A gap from dropping squares of the density: one B–H σ bond and one unpaired electron of H₂B···H···OCH₃ with H1 1.17 Å from B and 2.25 Å from O

The reacting complex H₂B···H···OCH₃, with H1 1.17 Å from B and 2.25 Å from O, in a straight line. We keep 3 electrons in 3 localized ROHF/cc-pVDZ orbitals of the doublet, and freeze the other 22. Filled in the mean field: 1 = σ(H1–B). Half filled: 2 = p(O). Empty: 3 = σ*(H1–B).
H = Σ h_pq E_pq + ½ Σ (pq|rs) (E_pq E_rs − δ_qr E_ps), where E_pq = a†_p↑ a_q↑ + a†_p↓ a_q↓. It is defined by these rounded integrals, in millihartree, with h_pq = h_qp and (pq|rs) = (qp|rs) = (rs|pq). Any others are small, and are set to zero.
h11 = −1423, h22 = −1016, h33 = −583, h12 = 2, h13 = −97, h23 = 16
(11|11) = 641, (11|22) = 215, (11|33) = 586, (22|22) = 771, (22|33) = 213, (33|33) = 584
(12|12) = 4, (13|13) = 135, (23|23) = 4
(11|12) = 27, (11|13) = 58, (11|23) = −10, (22|12) = −29, (22|13) = 38, (22|23) = 36, (33|12) = 22, (33|13) = 56, (33|23) = −10
(12|13) = −4, (12|23) = −2, (13|23) = 7

The aim is a proved window on the lowest doublet level, with a gap that comes from an operator below H whose levels can be written down. The exact low levels and their states were computed first, by diagonalization. No proof relies on them, but they were used to pose the problem, and help to choose where to start, which bounds to try or keep and when to stop. A ket such as |udu⟩ is the normalized, spin-adapted configuration with those occupations n1, n2, …, where u and d are single electrons that raise and lower the running spin by ½ (Condon–Shortley phases, creators in orbital order). Numbers are shown rounded, so 0.00 need not be exactly zero, and bounds are rounded outwards. Any number whose inputs aren't all shown comes from unrounded values, and a list of the lowest or largest may stop within a tie.

Setting up
E₁ ≤ E₂ ≤ … are the levels of H on the 8 doublet configurations of 3 electrons.
Measure energies from ⟨2u0|H|2u0⟩ = 2h11 + h22 + (11|11) + 2(11|22) − (12|12) = −2·1423 − 1016 + 641 + 2·215 − 4 = −2795. The mean field of |2u0⟩, F_pq = h_pq + Σ_r n_r [(pq|rr) − ½(pr|rq)], has F11 = −569, F22 = −204.5, F33 = 665, F12 = 14.5 and F23 = 18.
The lowest diagonal energies:
  |2u0⟩ at 0
  ⟨u20|H|u20⟩ = F22 − F11 + ½(22|22) − (11|22) + ½(12|12) = −204.5 + 569 + ½·771 − 215 + ½·4 = 537 (σ → p(O))
  ⟨udu|H|udu⟩ = F33 − F11 − (11|33) + 1.5(12|12) + ½(13|13) = 665 + 569 − 586 + 1.5·4 + ½·135 = 721.5 (σ → σ*)
  ⟨uud|H|uud⟩ = F33 − F11 − (11|33) − ½(12|12) + 1.5(13|13) + (23|23) = 665 + 569 − 586 − ½·4 + 1.5·135 + 4 = 852.5
  |20u⟩ at 1044

A trial state for E₁
Let ψ be the normalized lowest state in a trial space of selected configurations, with the mean μ (an upper bound), the residual r = (H − μ)ψ and the variance σ² = |r|². Select |2u0⟩. Then μ = 0.0 and σ² = 18300. Adding a configuration f, with residual r and Δ = H_ff − μ, should lower μ by the second-order gain √(Δ²/4 + r²) − Δ/2 ≈ r²/Δ. Each addition cancels its share of σ², but brings new residuals.
Candidates to add:
  |0u2⟩ (σ² → σ*²): r = 135, Δ = 1619, gain 11, share 99.6%
Add it. Then μ = −11.18 and σ² = 167. If the first level is E and the second is at least β > μ, then ⟨(H − E)(H − β)⟩ ≥ 0 gives Temple's bound E ≥ μ − σ²/(β − μ), whose last term is the loss.

Dropping every square
For any occupations ν, put ρ_pp = n_p − ν_p and, for p < q, ρ_pq = E_pq + E_qp. With a and b running over these pairs, H = c + Σ u_a ρ_a + W, where W = ½ Σ (a|b) ρ_a ρ_b and u_pq = h_pq + Σ_r [ν_r (pq|rr) − ½(pr|rq)]. Any part of W with a positive definite matrix is a sum of squares and can be dropped, as in Onsager's argument.
Take ν from |2u0⟩, so that u_pq = F_pq + ½ Σ_r (ν_r − 1)(pr|rq):
  u11 = −569 + ½(641 − 135) = −316
  u22 = −204.5 + ½(4 − 4) = −204.5
  u33 = 665 + ½(135 − 584) = 440.5
  u12 = 24.5, u13 = 1, u23 = 21
There W has the mean ½ Σ (pq|pq)⟨ρ_pq²⟩ = ½·4 + 135 + ½·4 = 139, so c = −139. The rounded matrix (a|b) is positive definite, by an exact check, once 0.5 is added to each (pq|pq) with p < q. As ρ_pq² ≤ 4, this shows that W ≥ −½·0.5·4·3 = −3. That leaves the one-electron operator 694.5 + Σ u_pq E_pq. Rotating the orbitals to diagonalize u turns its diagonal into −321.2, −200.0 and 441.2. The lowest fillings in this sector:
  210, one doublet: 694.5 − 2·321.16 − 200.03 = −147.85
  120, one doublet: −147.85 + 321.16 − 200.0 = −26.7
  201, one doublet: −147.8 + 200.0 + 441.2 = 493.4
So E₁ ≥ −148 and E₂ ≥ −27. With β = −27, which isn't above μ, there's no bound yet.

Keeping the Coulomb terms
For a diagonal bound, keep back C = ½κ Σ (pp|qq) ρ_pp ρ_qq − ½η Σ ρ_pp² from W, and borrow ½ε ρ_pq² for each p < q, with ε large enough that the rest is positive definite given Σ ρ_pp = 0. Since ρ_pq is at most m = 2 − |n_p + n_q − 2| in size, H is at least the diagonal B = c + Σ u_pp ρ_pp + C − Σ |u_pq| m − ½ε Σ m². Scan 21 pairs of κ and η. With β for level 2 of B, these rows have the best pair and some others:
  κ = 0 and η = 0: ε = 0.5, β = −96.5
  κ = 0.5 and η = 0: ε = 6, β = 132.5
  κ = 0.8 and η = 0: ε = 22.5, β = 230
  κ = 0.8 and η = 5: ε = 21, β = 230
  κ = 0.8 and η = 10: ε = 20, β = 228
  κ = 0.8 and η = 20: ε = 18.5, β = 222
  κ = 0.8 and η = 40: ε = 15.5, β = 211
With κ = 0.8 and η = 0, an exact check allows ε = 22.5, and B is lowest in this sector for these occupations:
  210, one doublet: −139 + 0 + 0 − 47.5 − 67.5 = −254
  120, one doublet: −139 + 111.5 + 392.8 − 67.5 − 67.5 = 230.3
  111, two doublets: −139 + 756.5 + 21.2 − 93 − 135 = 410.7
So E₁ ≥ −254 and E₂ ≥ 230. With β = 230, E₁ ≥ −11.1797 − 167/241 = −11.88.
Keeping squares within bonds was also tried, and gives β = 174 (computed), so it isn't used. Treating the lowest few configurations exactly was also tried, and gives β = 511 in the best try (computed), but the simpler bounds above are kept.

Improving the trial state for E₁
Candidates to add:
  |udu⟩: r = −0.997·2.1 − 0.083·3.5 = −2.4, Δ = 733, gain 0.0079, share 3%
  |u02⟩ (σ p(O) → σ*²): r = −0.997·7 − 0.083·39 = −10.2, Δ = 1838, gain 0.057, share 62%
  |02u⟩ (σ² → p(O) σ*): r = 0.997·4 + 0.0825·42 = 7.45, Δ = 1384, gain 0.040, share 33%
Add |u02⟩ and |02u⟩, the best two of these for the window. Then μ = −11.2766 and σ² = 7.18. So E₁ ≥ −11.27665 − 7.18/241 = −11.3065.

Result
So E₁ lies in [−11.3065, −11.2766], a window of 0.0299. Diagonalization gives E₁ = −11.28685 and E₂ = 511 (computed).
Temple's loss with each β, for the states with σ² = 167 and 7.18:
  no squares kept, β = −27: no bound
  Coulomb terms, β = 230: 0.69 and 0.030
  the exact E₂, β = 511: 0.32 and 0.014

A second case: 3 electrons in 3 orbitals of H₂B···H···OCH₃ with H1 1.28 Å from B and 1.36 Å from O

The reacting complex H₂B···H···OCH₃, with H1 1.28 Å from B and 1.36 Å from O, in a straight line. We keep 3 electrons in 3 localized ROHF/cc-pVDZ orbitals of the doublet, and freeze the other 22. Filled in the mean field: 1 = σ(H1–B). Half filled: 2 = sp(B) + p(O). Empty: 3 = σ*(H1–B).
Now H has these integrals:
h11 = −1539, h22 = −1203, h33 = −667, h12 = 67, h13 = −141, h23 = 6
(11|11) = 584, (11|22) = 391, (11|33) = 568, (22|22) = 655, (22|33) = 386, (33|33) = 591
(12|12) = 83, (13|13) = 128, (23|23) = 50
(11|12) = 54, (11|13) = 86, (11|23) = −10, (22|12) = −121, (22|13) = 28, (22|23) = 105, (33|12) = 47, (33|13) = 90, (33|23) = −12
(12|13) = −14, (12|23) = −54, (13|23) = 26

The aim is a proved window on the lowest doublet level, with a gap that comes from an operator below H whose levels can be written down. Again the exact levels and states were used to pose the problem, and help to choose where to start, which bounds to try or keep and when to stop.

Setting up
E₁ ≤ E₂ ≤ … are the levels of H on the 8 doublet configurations of 3 electrons.
Measure energies from ⟨2u0|H|2u0⟩ = 2h11 + h22 + (11|11) + 2(11|22) − (12|12) = −2·1539 − 1203 + 584 + 2·391 − 83 = −2998. The mean field of |2u0⟩ has F11 = −605.5, F22 = −176.5, F33 = 702, F12 = 60.5 and F23 = 52.5.
The lowest diagonal energies:
  |2u0⟩ at 0
  ⟨u20|H|u20⟩ = F22 − F11 + ½(22|22) − (11|22) + ½(12|12) = −176.5 + 605.5 + ½·655 − 391 + ½·83 = 407
  ⟨20u|H|20u⟩ = F33 − F22 + ½(22|22) − (22|33) + ½(23|23) = 702 + 176.5 + ½·655 − 386 + ½·50 = 845
  |udu⟩ at 928, |uud⟩ at 940

A trial state for E₁
Select |2u0⟩. Then μ = 0.0 and σ² = 21600.
Candidates to add:
  |uud⟩: r = 33, Δ = 940, gain 1.2, share 5%
  |udu⟩ (σ → σ*): r = −57, Δ = 928, gain 3.5, share 15%
  |u02⟩: r = −26, Δ = 1724, gain 0.39, share 3%
  |0u2⟩ (σ² → σ*²): r = 128, Δ = 1774, gain 9.2, share 76%
Add |udu⟩ and |0u2⟩, the best two of these for μ. Then μ = −13.15 and σ² = 3350.

Dropping every square
Take ν from |2u0⟩, so that u_pq = F_pq + ½ Σ_r (ν_r − 1)(pr|rq):
  u11 = −605.5 + ½(584 − 128) = −377.5
  u22 = −176.5 + ½(83 − 50) = −160
  u33 = 702 + ½(128 − 591) = 470.5
  u12 = 74.5, u13 = −2, u23 = 51.5
There W has the mean ½ Σ (pq|pq)⟨ρ_pq²⟩ = ½·83 + 128 + ½·50 = 194.5, so c = −194.5. The matrix (a|b) is positive definite, by an exact check, so W ≥ 0. That leaves the one-electron operator 720.5 + Σ u_pq E_pq. Rotating the orbitals to diagonalize u turns its diagonal into −400.9, −140.8 and 474.7. The lowest fillings in this sector:
  210, one doublet: 720.5 − 2·400.9 − 140.8 = −222.1
  120, one doublet: −222.1 + 400.9 − 140.8 = 38.0
  201, one doublet: −222.1 + 140.8 + 474.7 = 393.4
So E₁ ≥ −223 and E₂ ≥ 38. With β = 38, E₁ ≥ −13.15 − 3350/51.15 = −79.

Keeping the Coulomb terms
Scan 21 pairs of κ and η. With β for level 2 of B, these rows have the best pair and some others:
  κ = 0 and η = 0: ε = 0, β = −156.5
  κ = 0.5 and η = 0: ε = 99.5, β = −341
  κ = 0.8 and η = 0: ε = 408.5, β = −2038
  κ = 1 and η = 5: ε = 6088, β = −36116
  κ = 1 and η = 10: ε = 2989.5, β = −17530
  κ = 1 and η = 20: ε = 1440.5, β = −8246
  κ = 1 and η = 40: ε = 666, β = −3619
With κ = 0 and η = 0, an exact check allows ε = 0, and B is lowest in this sector for these occupations:
  210, one doublet: −194.5 + 0 + 0 − 130 + 0 = −324.5
  120, one doublet: −194.5 + 217.5 + 0 − 179.5 + 0 = −156.5
  201, one doublet: −194.5 + 630.5 + 0 − 202.5 + 0 = 233.5
So E₁ ≥ −325 and E₂ ≥ −157. With β = −157, which isn't above μ, there's no bound yet.
Keeping squares within bonds was also tried, and gives β = −150 (computed), so it isn't used. Treating the lowest few configurations exactly was also tried, and gives β = 330 in the best try (computed), but the simpler bounds above are kept.

Improving the trial state for E₁
Candidates to add:
  |20u⟩: r = 0.065·219 − 0.073·14 = 13, Δ = 858, gain 0.20, share 5%
  |uud⟩: r = 0.995·33 + 0.065·68 + 0.073·38 = 40, Δ = 953, gain 1.7, share 48%
  |u02⟩: r = −0.995·26 − 0.073·135 + 0.065·21 = −34.4, Δ = 1737, gain 0.68, share 35%
  |02u⟩: r = 0.995·14 + 0.0733·99 − 0.065·28.3 = 19.35, Δ = 1315, gain 0.285, share 11%
Add |uud⟩ and |u02⟩, the best two of these for the window. Then μ = −15.5 and σ² = 645. So E₁ ≥ −15.5 − 645/53.5 = −27.6. From here, aim for a window of at most 0.5 on E₁.
Candidates to add:
  |20u⟩: r = 14.3, Δ = 861, gain 0.24, share 32%
  |u20⟩: r = −8.4, Δ = 423, gain 0.17, share 11%
  |02u⟩: r = 19.2, Δ = 1318, gain 0.28, share 57%
This step's goal is to bring the window on E₁ below 0.46. Steps of up to two configurations were tried, but the best of each size falls short of that. Add |20u⟩ and |02u⟩, the best two of these for the window. Then μ = −16.01 and σ² = 84.0. So E₁ ≥ −16.01 − 84.0/54.0 = −17.57. Stop short of the aim, a window of at most 0.5 on E₁, as at most two more configurations could mix in.

Result
So E₁ lies in [−17.57, −16.01], a window of 1.56. Diagonalization gives E₁ = −16.233 and E₂ = 332 (computed).
Temple's loss with each β, for the states with σ² = 3350 and 84.0:
  no squares kept, β = 38: 65.5 and 1.6
  Coulomb terms, β = −157: no bound
  the exact E₂, β = 332: 9.7 and 0.24